Onsager's bound for 8 ions in a quartic trap

8 classical point ions move in three dimensions, each of charge q = 1. A pair at distance r has the energy qq′/r, and the trap gives each particle ρ⁴/4 + 2ρ²/2, where ρ is its distance from the centre. Enclose the lowest energy E₀.

Bounds are rounded outwards (lower ones down, upper ones up). Gaps come from the printed bounds.

Onsager's idea is to smear each charge over a ball of radius a. By Newton's theorem that can only lower the repulsions, and it adds the self-energy 3q²/(5a). The result is a charged fluid, whose energy is convex in its density, so it can't lie below the fluid's equilibrium.

Averaging over the ball takes ρ² to ρ² + (3/5)a² and ρ⁴ to ρ⁴ + 2a²ρ² + (3/7)a⁴. With a = 0.66 (the best in a scan by steps of 0.01), a ball in the well W = ρ⁴/4 + 1.5644ρ²/2 thus has the true trap energy plus 0.22477. In equilibrium Gauss's law puts the charge y = ρ²W′ = ρ⁵ + 1.5644ρ³ within ρ, so the fluid runs from ρ = 0 to R = 1.33654, where y = 8. Its energy ∫ (y/ρ + W) dy is the rise of 0.694444ρ⁹ + 2.51421ρ⁷ + 2.20261ρ⁵ between them, which is 38.000 with the unrounded edges and coefficients. Correcting 8 trap energies, and removing 8 self-energies of 0.90909, gives E₀ ≥ 28.929. These other radii do worse:
a | coefficient of ρ²/2 | outer edge | self-energy | lower bound
0.36 | 1.8704 | 1.307 | 1.6667 | 25.47
0.46 | 1.7884 | 1.315 | 1.3043 | 27.65
0.56 | 1.6864 | 1.325 | 1.0714 | 28.64
0.76 | 1.4224 | 1.351 | 0.7895 | 28.74
0.86 | 1.2604 | 1.367 | 0.6977 | 28.23
1.06 | 0.8764 | 1.409 | 0.566 | 26.55
In every row, the inner edge is 0.

The best of 300 numerical descents gives 28.929 ≤ E₀ ≤ 29.560. Its particles lie at these ρ:
fluid | crystal | 2a | median distance to the nearest particle
0.00–1.34 | 8 at 0.95 | 1.32 | 1.11

Overlapping balls account for 2.1% of the gap (uncertified, from unrounded values): 16 pairs within 1.32, the closest at 1.11. The rest is the smeared crystal's energy above the fluid's. Relative to the correlation energy, 10.42, by which the crystal undercuts the 39.980 of a fluid in the true trap, the gap is 6.1%.